Ising model on the square lattice: how to share the energy among clusters

The infinite square lattice consists of the integer points (x, y), with metric R² = x² + y². Each site has a spin σ = ±1, and H = Σ J σᵢσⱼ − Σ h σᵢ, counting each pair once, with couplings labelled by symmetry class.

class | R² | example | pairs per site
1 | 1 | (0,0) to (1,0) | 2
2 | 2 | (0,0) to (1,1) | 2
3 | 4 | (0,0) to (2,0) | 2

Bound the ground-state energy per site, E₀, for (J₁, J₂, J₃, h) = (8, 9, 8, 55), (5, 4, 1, 5) and (6, 3, 1, 18).

With spatial averages M = ⟨σ⟩ and C = ⟨σᵢσⱼ⟩, the energy per site is E = 2J₁C₁ + 2J₂C₂ + 2J₃C₃ − hM. If a cluster's energy ε averages to E over its symmetry images, then E₀ ≥ min ε. Equal shares divide each coefficient by the number of such terms in the cluster. Optimized shares, from a linear program, move weight between terms that are congruent under the lattice's symmetries. Consistent marginals also allow differences of congruent products that are not in H, which average to zero too. Every bound is checked exactly on all states. The clusters need not be nested, and a site's letter also stands for its value.

sites | cluster | terms in M, C₁, C₂, C₃ | states up to symmetry
5 | a (0,−1), b (−1,0), c (0,0), d (1,0), e (0,1) | 5, 4, 4, 2 | 12
6 | a (0,0), b (1,0), c (2,0), d (0,1), e (1,1), f (2,1) | 6, 7, 4, 2 | 24
9 | a (0,0), b (1,0), c (2,0), d (0,1), e (1,1), f (2,1), g (0,2), k (1,2), l (2,2) | 9, 12, 8, 6 | 102
10 | a (0,−1), b (2,−1), c (0,0), d (1,0), e (2,0), f (0,1), g (1,1), k (2,1), l (0,2), m (2,2) | 10, 11, 8, 8 | 288
12 | a (0,−1), b (1,−1), c (−1,0), d (0,0), e (1,0), f (2,0), g (−1,1), k (0,1), l (1,1), m (2,1), o (0,2), p (1,2) | 12, 16, 14, 8 | 570

The 5-site cluster can be checked by hand. The table below lists its states up to symmetry, with their sums of the terms in M, C₁, C₂, C₃, and their energies.
For (8, 9, 8, 55), equal shares for (M, C₁, C₂, C₃) are (−11, 4, 9/2, 8), which gives ε₁ ≥ −27. Adding −(4/5)(a + b + d + e) + (16/5)c, which averages to 0, gives ε₁′ ≥ −119/5.
For (5, 4, 1, 5), equal shares are (−1, 5/2, 2, 1), which gives ε₂ ≥ −7. Adding −(1/10)(a + b + d + e) + (2/5)c, which averages to 0, gives ε₂′ ≥ −33/5.
For (6, 3, 1, 18), equal shares are (−18/5, 3, 3/2, 1), which gives ε₃ ≥ −74/5. Adding (3/5)(a + b + d + e) − (12/5)c, which averages to 0, gives ε₃′ ≥ −10.

abcde | sums of its terms | 2ε₁ | 5ε₁′ | 2ε₂ | 5ε₂′ | 10ε₃ | ε₃′
+++++ | 5, 4, 4, 2 | −10 | −25 | 30 | 75 | 20 | 2
++++− | 3, 2, 0, 0 | −50 | −117 | 4 | 11 | −48 | −6
+++−− | 1, 0, 0, −2 | −54 | −119 | −6 | −13 | −56 | −8
++−++ | 3, −4, 4, 2 | −30 | −107 | −6 | −19 | −148 | −10
++−+− | 1, −2, 0, 0 | −38 | −119 | −12 | −33 | −96 | −6
++−−− | −1, 0, 0, −2 | −10 | −41 | −2 | −7 | 16 | 4
+−+−+ | 1, 0, −4, 2 | −26 | −49 | −14 | −33 | −76 | −10
+−+−− | −1, −2, 0, 0 | 6 | 39 | −8 | −17 | −24 | −6
+−−−+ | −1, 0, −4, 2 | 18 | 29 | −10 | −27 | −4 | 2
+−−−− | −3, 2, 0, 0 | 82 | 197 | 16 | 39 | 168 | 18
−−+−− | −3, −4, 4, 2 | 102 | 287 | 6 | 19 | 68 | 2
−−−−− | −5, 4, 4, 2 | 210 | 525 | 50 | 125 | 380 | 38

For (8, 9, 8, 55), take σ = −1 only where 2x − y ≡ 0, 1 mod 6 (6-site cell). Its moments (M, C₁, C₂, C₃) are (1/3, 0, 0, −1/3), so E₀ ≤ −71/3. The table gives a lowest state of each cluster under equal shares, and its lower bounds. Gaps, in brackets, are relative to the ordering energy (a uniformly random configuration’s energy minus this one’s), 71/3. An entry “same” repeats the bound to its left.

sites | lowest state | equal | optimized | marginals
5 | +++−− | −27 (14%) | −119/5 (0.56%) | same
6 | ++−−++ | −769/21 (55%) | −251/9 (18%) | same
9 | ++−+++−−+ | −79/3 (11%) | −95/4 (0.35%) | −71/3
10 | +++−++−+++ | −337/11 (29%) | −251/9 (18%) | same
12 | +++−−++−−+++ | −775/21 (56%) | −309/13 (0.43%) | −71/3

So E₀ = −71/3. On 5 sites equal shares pick +++−−, which, averaged over the cluster's symmetries, gives ⟨c⟩ = 1 but ⟨a⟩ = 0, although these are congruent. On 9 sites optimized shares still allow ++++−−−++ (1/4), ++−+++−−+ (1/8), ++−++−−−+ (1/4), ++−+−+−−+ (1/8) and ++−−+++−+ (1/4), which give ⟨bdef⟩ = 1/8 but ⟨abce⟩ = −1/8.

For (5, 4, 1, 5), take σ = −1 only where y ≡ 0 mod 2 (2-site cell). Its moments are (0, 0, −1, 1), so E₀ ≤ −6. Gaps, in brackets, are relative to the ordering energy, 6.

sites | lowest state | equal | optimized | marginals
5 | +−+−+ | −7 (17%) | −33/5 (10%) | same
6 | +−++−+ | −191/21 (52%) | −20/3 (11%) | same
9 | +++−−−+++ | −23/3 (28%) | −6 | same
10 | ++−−−+++−− | −96/11 (45%) | −32/5 (6.7%) | −6
12 | +++−−−−++++− | −263/42 (4.4%) | −6 | same

So E₀ = −6. On 10 sites optimized shares still allow +++−−−++−− (2/5), ++−−−+++−− (1/5), +−+−++−++− (1/5) and +−−+−−+−+− (1/5), which give ⟨ck⟩ = 3/5 but ⟨ae⟩ = −1/5.

For (6, 3, 1, 18), take σ = −1 only where x − y ≡ 0 mod 3 (3-site cell). Its moments are (1/3, −1/3, 1/3, −1/3), so E₀ ≤ −26/3. Gaps, in brackets, are relative to the ordering energy, 26/3. Consistent marginals gain nothing over optimized shares on these clusters.

sites | lowest state | equal | optimized
5 | ++−++ | −74/5 (71%) | −10 (15%)
6 | +−++−+ | −82/7 (35%) | −9 (3.8%)
9 | +++−−−+++ | −10 (15%) | −26/3
10 | +++−++−+++ | −634/55 (33%) | −26/3
12 | ++++−++−−+++ | −10 (15%) | −26/3

So E₀ = −26/3.

The linear programs for the two largest clusters took 0.2 s on 10 sites and 0.3 s on 12 sites.